An organic radical with 12 nuclei, in a field

An electron spin 1/2 has H = 200 Sᶻ + Σ A S·I (model values, MHz) with 6 × ²H (I = 1, A = 30), 3 × ¹H (I = 1/2, A = 15), 2 × ¹⁹F (I = 1/2, A = 4) and 1 × ¹⁴N (I = 1, A = −24). Bound the lowest energy E at M = Sᶻ + Σ Iᶻ = −4, 0 and 3.

Bounds are rounded outwards (lower ones down, upper ones up), and the pieces' minima and the coefficients in Hψ/ψ are rounded down. Gains and percentages come from the printed bounds.

A star of bonds has no sign problem, so by Perron–Frobenius each group's total spin K is maximal in the lowest state, K = (6, 3/2, 1, 1). Give each a piece A S·K + βSᶻ − μm, with m = Sᶻ + Kᶻ. These sum to H − μM if Σβ = 200 + 3μ, and then E ≥ μM + the sum of their minima. Their lower Breit–Rabi levels are −A/4 − μm − ½√(A²(K+½)² + 2Aβm + β²), or AK/2 ± β/2 − μm in the stretched states m = ±(K+½). With μ = 0, β = (128, 58, 14, 0) gives E ≥ −162.943 − 42.493 − 9.486 − 12.000 = −226.922 at every M.

Barta's bound is E ≥ min Hψ/ψ for any ψ > 0, with the off-diagonal elements made negative. View a group as 2K qubits with n up, and take ψ = Π zⁿ. To the diagonal energy, flip-flops add −Σ|A|z(2K − n)/2 with the electron up, and −Σ|A|n/(2z) with it down.

M = −4. The basis state Sᶻ = −1/2, Kᶻ = (0, −3/2, −1, −1) gives E ≤ −(200 − 15×3/2 − 4×1 + 24×1)/2 = −98.75. With μ = −10.5 the minima are:
  A = 30, β = 164, at m = −3/2: −7.5 − 15.75 − ½√(195² − 14760 + 164²) ≥ −135.234
  A = 15, β = 32, at m = −1: −3.75 − 10.5 − ½√(30² − 960 + 32²) ≥ −29.775
  A = 4, β = −5.5, at m = −3/2 (stretched): 2 + 2.75 − 15.75 ≥ −11.000
  A = −24, β = −22, at m = −1/2: 6 − 5.25 − ½√(36² − 528 + 22²) ≥ −16.942
So E ≥ −135.234 − 29.775 − 11.000 − 16.942 + 42 = −150.951. With z = (1, 0.33, 1, 1), Hψ/ψ is at least:
  electron up, Σn = 5: −206.675 + 30n₁ + 9.975n₂ + 4n₃, least at (0, 1, 2, 2): −188.7
  electron down, Σn = 6: −8.75 − 30n₁ − 30.228n₂ − 4n₃, least at (3, 3, 0, 0): −189.434
So E ≥ −189.434 by Barta. Diagonalizing 67 states certifies [−145.986, −145.985], with ⟨Kᶻ⟩ ≈ (−0.65, −1.16, −0.99, −0.90).

M = 0. The basis state Sᶻ = −1/2, Kᶻ = (4, −3/2, −1, −1) gives E ≤ −(200 + 30×4 − 15×3/2 − 4×1 + 24×1)/2 = −158.75. With μ = −8 the minima are:
  A = 30, β = 149, at m = 5/2: −7.5 + 20 − ½√(195² + 22350 + 149²) ≥ −131.181
  A = 15, β = 47.3, at m = −1: −3.75 − 8 − ½√(30² − 1419 + 47.3²) ≥ −32.477
  A = 4, β = −2.7, at m = −1/2: −1 − 4 − ½√(6² + 10.8 + 2.7²) ≥ −8.678
  A = −24, β = −17.6, at m = −3/2 (stretched): −12 + 8.8 − 12 ≥ −15.200
So E ≥ −131.181 − 32.477 − 8.678 − 15.200 = −187.536. With z = (1.87, 1, 1, 1), Hψ/ψ is at least:
  electron up, Σn = 9: −378.35 + 43.05n₁ + 15n₂ + 4n₃, least at (2, 3, 2, 2): −239.25
  electron down, Σn = 10: −8.75 − 23.022n₁ − 15n₂ − 4n₃, least at (10, 0, 0, 0): −238.97
So E ≥ −239.25 by Barta. Diagonalizing 72 states certifies [−183.942, −183.941], with ⟨Kᶻ⟩ ≈ (3.08, −0.75, −0.99, −0.93).

M = 3. The basis state Sᶻ = −1/2, Kᶻ = (6, −1/2, −1, −1) gives E ≤ −(200 + 30×6 − 15×1/2 − 4×1 + 24×1)/2 = −196.25. With μ = −7 the minima are:
  A = 30, β = 141.5, at m = 7/2: −7.5 + 24.5 − ½√(195² + 29715 + 141.5²) ≥ −131.124
  A = 15, β = 54.7, at m = 0: −3.75 − ½√(30² + 54.7²) ≥ −34.944
  A = 4, β = −1.4, at m = −3/2 (stretched): 2 + 0.7 − 10.5 ≥ −7.800
  A = −24, β = −15.8, at m = −3/2 (stretched): −12 + 7.9 − 10.5 ≥ −14.600
So E ≥ −131.124 − 34.944 − 7.800 − 14.600 − 21 = −209.468. With z = (3.2, 7.5, 1, 1), Hψ/ψ is at least:
  electron up, Σn = 12: −764 + 63n₁ + 63.75n₂ + 4n₃, least at (8, 0, 2, 2): −252
  electron down, Σn = 13: −8.75 − 19.688n₁ − 8.5n₂ − 4n₃, least at (12, 1, 0, 0): −253.506
So E ≥ −253.506 by Barta. Diagonalizing 71 states certifies [−206.145, −206.144], with ⟨Kᶻ⟩ ≈ (5.26, 0.15, −0.99, −0.97).

Each bound's distance from the upper end of E's enclosure, relative to that end's gain below the basis state. The last two bounds optimize a log ψ that is quadratic in the n's:
M | gain | pieces | Barta | quadratic, lower | quadratic, upper
−4 | 47.235 | 11% | 92% | −146.013 (0.059%) | −145.985 (<0.01%)
0 | 25.191 | 14% | 220% | −184.50 (2.2%) | −183.935 (0.024%)
3 | 9.894 | 34% | 479% | −208.86 (27%) | −206.060 (0.85%)